Casimir bounds for Fe₇ as a pair of butterflies sharing a body site

All 7 sites are Fe³⁺ (s = 5/2). H = Σ J Sᵢ·Sⱼ over 10 bonds (model values, cm⁻¹):
J = 20 on 1–4, 1–5, 2–4, 2–5, 2–6, 2–7, 3–6, 3–7
J = 10 on 1–2, 2–3
Bound E₀, the lowest of its 279,936 energies, by splitting H into solvable pieces.

Bounds are rounded outwards (lower ones down, upper ones up). Gaps, the slack and its shares come from the printed numbers.

If H is a sum of pieces, E₀ is at least the sum of their lowest eigenvalues. S(A) sums the spins on the sites A, so S(A)² = Σ s(s+1) + 2Σ Sᵢ·Sⱼ. Two such spins of sizes a and b, coupled to c (written a ⊗ b → c), have S(A)·S(B) = [c(c+1) − a(a+1) − b(b+1)]/2. Images are under the 8 symmetries generated by (6 7), (4 5) and (1 3)(4 6)(5 7).

Minimizing each bond, E₀ ≥ −2×10×(5/2)×(5/2 + 1) − 8×20×(5/2)×(5/2 + 1) = −1575. That would need S₂·S(1,3…7) = −6×8.75 = −52.5, below its minimum −40.

A star is a site with some of its neighbours. A linear program shares the couplings among stars:
  10 S₂·S(1,4,5,6,7) ≥ −10×(5/2)×(25/2 + 1) = −337.5; likewise S₂·S(3…7)
  20 S₁·S(4,5) ≥ −20×(5/2)×(5 + 1) = −300; likewise S₃·S(6,7)
Pairs in several pieces get their full J: 2×10 = 20 on 2–4 (and pairs equivalent by symmetry). So E₀ ≥ −2×337.5 − 2×300 = −1275. No weights do better: ⟨Sᵢ·Sⱼ⟩ = −6.25 on 1–2, 2–3; −7.5 on 1–4, 1–5, 3–6, 3–7; −6.875 on 2–4, 2–5, 2–6, 2–7 obeys all such inequalities at this energy. But it makes S(1,2,4)² = 26.25 + 2×(−6.25 − 7.5 − 6.875) = −15, below its minimum 0.75.

Adding triangles:
  15 S₂·S(4,5,6,7) ≥ −15×(5/2)×(10 + 1) = −412.5
  15 S₁·S(4,5) ≥ −15×(5/2)×(5 + 1) = −225; likewise S₃·S(6,7)
  2.5 S(1,2,4)² ≥ 2.5×(1/2)×(3/2) = 1.875; likewise S(1,2,5)², S(2,3,6)² and S(2,3,7)²
Pairs in several pieces get their full J: 2×5 = 10 on 1–2; 15 + 5 = 20 on 1–4, 2–4 (and pairs equivalent by symmetry). Subtract the squares' s(s+1) terms, 30×8.75 = 262.5. So E₀ ≥ −412.5 − 2×225 + 4×1.875 − 262.5 = −1117.5. Bicliques such as S(1,2)·S(4,5) gain nothing.

S(A)², S(B)² and S(A)·S(B) commute, so mixed pieces are solvable too, bonded or not:
  10 S₂·S(1,4,5,6,7) + 1.5 S(1,4,5,6,7)² is least at 5/2 ⊗ 15/2 → 5: 10×(−21.25) + 1.5×63.75 = −116.875 [2 images]
  −3 S₄·S(3,6,7) + 1.5 S(3,6,7)² is least at 5/2 ⊗ 5/2 → 5: −3×6.25 + 1.5×8.75 = −5.625 [4 images]
  11 S₁·S(4,5) − 6 S(4,5)² is least at 5/2 ⊗ 5 → 5/2: 11×(−15) − 6×30 = −345 [2 images]
Pairs in several pieces get their full J: 11 + 3×3 = 20 on 1–4; 3 − 3 = 0 on 1–6; 2×10 = 20 on 2–4; 4×3 − 12 = 0 on 4–5; 2×3 − 2×3 = 0 on 4–6 (and pairs equivalent by symmetry). Subtract the squares' s(s+1) terms, 9×8.75 = 78.75. So E₀ ≥ −2×116.875 − 4×5.625 − 2×345 − 78.75 = −1025.

Any state's mean energy bounds E₀ from above. A collinear state with 4, 5, 6, 7 down frustrates 1–2, 2–3 and gives −8×125 + 2×62.5 = −875. In a coupled state Sᵢ acts as gᵢS(A) (projection theorem), with g = 1 at first. Joining A to B adds the energy K times the product S(A)·S(B), where K = Σ J gᵢgⱼ over the bonds between them:
  Align S(4,5) to 5: g = 1/2.
  Align S(6,7) to 5: g = 1/2.
  S₁ with S(4,5), 5/2 ⊗ 5 → 5/2: product (8.75 − 8.75 − 30)/2 = −15, K = 2×20×(1/2) = 20, energy −300; g scales by (8.75 − 15)/8.75 = −5/7 and 12/7.
  S₃ with S(6,7), 5/2 ⊗ 5 → 5/2: product (8.75 − 8.75 − 30)/2 = −15, K = 2×20×(1/2) = 20, energy −300; g scales by (8.75 − 15)/8.75 = −5/7 and 12/7.
  S(1,4,5) with S(3,6,7), 5/2 ⊗ 5/2 → 5: product (30 − 8.75 − 8.75)/2 = 6.25, K = 0, energy 0; g scales by 1/2 and 1/2.
  S(1,3…7) with S₂, 5 ⊗ 5/2 → 5/2: product (8.75 − 30 − 8.75)/2 = −15, K = 2×10×(−5/14) + 4×20×(3/7) = 190/7, energy −2850/7.
So E₀ ≤ −2×300 − 2850/7 = −7050/7, with S = 5/2.

method | certified E₀ | relative gap to −1013.03
10 bonds | ≥ −1575.0 | 55%
+ 69 stars | ≥ −1275.0 | 26%
+ 4 triangles | ≥ −1117.5 | 10%
+ 2 bicliques | ≥ −1117.5 | 10%
8 pieces as above | ≥ −1025.0 | 1.2%
SDP, ⟨O†O⟩ ≥ 0 for O linear in the spins (7 moments, <0.1 s) | ≥ −1225.1 | 21%
SDP, O quadratic (61 moments, <0.1 s) | ≥ −1013.45 | 0.041%
collinear | ≤ −875.0 | 14%
coupled | ≤ −1007.1 | 0.59%
matrix-product state (27 multiplets kept, S = 5/2, 1 s) | ≤ −1013.03 | 0

Uncertified ⟨Sᵢ·Sⱼ⟩, averaged over images, in the matrix-product state (coupled state in brackets): 5.83 (5.36) on 1–2, −7.45 (−7.50) on 1–4, −6.67 (−6.43) on 2–4. The last split's slack, −1013.03 + 1025 = 11.97, divides among its pieces by how far their means in that state (from unrounded correlations) exceed their minima:
piece | mean | minimum | share with images
−3 S₄·S(3,6,7) + 1.5 S(3,6,7)² | −3.97 | −5.625 | 55%
10 S₂·S(1,4,5,6,7) + 1.5 S(1,4,5,6,7)² | −115.2 | −116.875 | 28%
11 S₁·S(4,5) − 6 S(4,5)² | −344.00 | −345 | 17%